A ground-state bootstrap for a spin-½ chain with XXZ, ZXX, YXY and YY terms

Each site n ∈ ℤ has a spin ½, with Pauli matrices Xₙ, Yₙ, Zₙ, and

H = Σₙ [−XₙXₙ₊₁Zₙ₊₂ − ZₙXₙ₊₁Xₙ₊₂ + 0.5 YₙXₙ₊₁Yₙ₊₂ + YₙYₙ₊₁].

Without a trial state, bound ⟨ZₙZₙ₊₁⟩ and the energy per site, e, in every translation-invariant ground state.

Bounds are rounded outwards (lower ones down, upper ones up). Widths and percentages come from the printed bounds.

A ground state is stationary and no local operator A can lower its energy, so ⟨[H, A]⟩ = 0 and ⟨A†[H, A]⟩ ≥ 0. Here

[H, Xₙ] = 2i(−Yₙ₋₁Zₙ − ZₙYₙ₊₁ − Xₙ₋₂Xₙ₋₁Yₙ − 0.5Yₙ₋₂Xₙ₋₁Zₙ − YₙXₙ₊₁Xₙ₊₂ − 0.5ZₙXₙ₊₁Yₙ₊₂),
[H, Yₙ] = 2i(Xₙ₋₂Xₙ₋₁Xₙ − Zₙ₋₂Xₙ₋₁Zₙ − Xₙ₋₁ZₙZₙ₊₁ + 0.5Yₙ₋₁ZₙYₙ₊₁ − Zₙ₋₁ZₙXₙ₊₁ + XₙXₙ₊₁Xₙ₊₂ − ZₙXₙ₊₁Zₙ₊₂),
[H, Zₙ] = 2i(Yₙ₋₁Xₙ + XₙYₙ₊₁ + 0.5Yₙ₋₂Xₙ₋₁Xₙ + Zₙ₋₂Xₙ₋₁Yₙ + Xₙ₋₁YₙZₙ₊₁ − 0.5Yₙ₋₁YₙYₙ₊₁ + Zₙ₋₁YₙXₙ₊₁ + 0.5XₙXₙ₊₁Yₙ₊₂ + YₙXₙ₊₁Zₙ₊₂).

A semidefinite program over locally translation-invariant density matrices on four spins gives only ⟨ZₙZₙ₊₁⟩ ≥ −1. Each line adds one equation, or the real part of one inequality, rescaled and with its strings translated to the origin. It was picked for its gain and brevity, from up to 12 violated ones tried at that step. Its value at the previous optimum and the program's new bound follow. Any last steps that gained almost nothing are left out.
- A = X₂ + iY₁Z₂: ⟨4Y₁Y₂ + 2Y₁Y₃ − 4X₁X₂Z₃ − 2X₁Z₂X₃ + 2Y₁X₂Y₃ − 2Z₁X₂X₃ + Y₁X₃Y₄⟩ ≤ −2 (was 0.00), and now ⟨ZₙZₙ₊₁⟩ ≥ −0.898.
- A = Y₁: ⟨4X₁X₂X₃ − 2X₁Z₂Z₃ + Y₁Z₂Y₃ − 4Z₁X₂Z₃ − 2Z₁Z₂X₃⟩ = 0 (was 0.58), and now ⟨ZₙZₙ₊₁⟩ ≥ −0.883.
- A = X₁Y₂: ⟨2Z₁ + 2Z₁Z₂ − 2X₁X₃ + 2Z₁Z₃ + 2Y₁Z₂Y₃ − 2X₁X₂X₃X₄ + 2X₁X₂Y₃Y₄ + 2X₁Z₂X₃Z₄ + Y₁X₂Z₃Y₄⟩ = 0 (was −0.66), and now ⟨ZₙZₙ₊₁⟩ ≥ −0.860.
- A = Z₂ − iY₁X₂: ⟨4Y₁Y₂ + 2Y₁Y₃ − 4X₁X₂Z₃ − 2X₁Z₂X₃ + 2Y₁X₂Y₃ − 6Z₁X₂X₃ + 4Z₁Z₂Z₃ + Y₁X₃Y₄⟩ ≤ −2 (was −1.50), and now ⟨ZₙZₙ₊₁⟩ ≥ −0.848.

Starting afresh from ⟨ZₙZₙ₊₁⟩ ≤ 1:
- A = X₁ − X₂: ⟨2Y₁Y₂ + Z₁Z₂ − X₁X₂Z₃ + Y₁X₂Y₃ − Z₁X₂X₃⟩ ≤ 0 (was 1.00), and now ⟨ZₙZₙ₊₁⟩ ≤ 0.948.
- A = X₁Y₂: ⟨2Z₁ + 2Z₁Z₂ − 2X₁X₃ + 2Z₁Z₃ + 2Y₁Z₂Y₃ − 2X₁X₂X₃X₄ + 2X₁X₂Y₃Y₄ + 2X₁Z₂X₃Z₄ + Y₁X₂Z₃Y₄⟩ = 0 (was 5.39), and now ⟨ZₙZₙ₊₁⟩ ≤ 0.916.
- A = Z₁Y₂: ⟨2X₁ − Y₁Y₂ − 2Z₁X₂ + 2Y₁X₂Y₃ + Y₁X₂X₃Y₄ + 2Z₁X₂X₃X₄ + 2Z₁X₂Y₃Y₄ − 2Z₁Z₂X₃Z₄⟩ = 0 (was −0.42), and now ⟨ZₙZₙ₊₁⟩ ≤ 0.896.

Starting afresh from e ≤ 1.972:
- A = 3Z₂ − iY₁X₂: ⟨20Y₁Y₂ + 6Y₁Y₃ − 20X₁X₂Z₃ − 6X₁Z₂X₃ + 14Y₁X₂Y₃ − 22Z₁X₂X₃ + 12Z₁Z₂Z₃ + 3Y₁X₃Y₄⟩ ≤ −6 (was 55.18), and now e ≤ 0.330.
- A = Y₁ − Y₂: ⟨6X₁X₂Z₃ − 4X₁Z₂X₃ − Y₁X₂Y₃ + 6Z₁X₂X₃ + 4Z₁Z₂Z₃⟩ ≥ 0 (was −6.20), and now e ≤ 0.107.
- A = X₁Z₂ − Z₁X₂: ⟨4Y₁Y₂ − 4Y₁Y₃ − 4X₁X₂Z₃ + 3Y₁X₂Y₃ − 4Z₁X₂X₃ − 4Z₁Z₂Z₃ − Y₁X₂Y₄ − Y₁X₃Y₄⟩ ≤ 0 (was 4.49), and now e ≤ 0.048.

The state may be averaged over complex conjugation and over the Pauli strings that commute with H, which settles many equations. With the remaining ones that fit the window (for single strings A within it), and the inequalities of all A on k adjacent spins, the bounds are as follows. Widths are those of e, relative to the estimate |e| ≈ 1.67844 from the trial state below.

spins | k | equations | ⟨ZₙZₙ₊₁⟩ | e | width / |e| | time
3 | 1 | 1 | −1 to 1 | −3.001 to 0.073 | 183% | 0.07 s
4 | 2 | 5 | −0.766 to 0.639 | −1.934 to −0.304 | 97% | 0.1 s
5 | 3 | 22 | −0.464 to 0.477 | −1.898 to −0.947 | 57% | 2 s
6 | 3 | 92 | −0.403 to 0.430 | −1.898 to −0.987 | 54% | 31 s

A matrix-product state of bond dimension 32 has ⟨ZₙZₙ₊₁⟩ = 0.1114 and proves e ≤ −1.67844. On five spins:

conditions | ⟨ZₙZₙ₊₁⟩
equations only | −0.847 to 0.817
equations, k = 1 | −0.845 to 0.807
equations, k = 2 | −0.600 to 0.566
equations, k = 3 | −0.464 to 0.477
e ≤ −1.67844 only | −0.417 to 0.487
equations, k = 3, e ≤ −1.67844 | −0.321 to 0.339

On five spins positivity alone gives e ≥ −1.898, and commutators add nothing to these digits. Without a trial state, the best bounds are −0.403 ≤ ⟨ZₙZₙ₊₁⟩ ≤ 0.430 and −1.898 ≤ e ≤ −0.987. They come from the first table's row for six spins. The programs' certificates are not printed.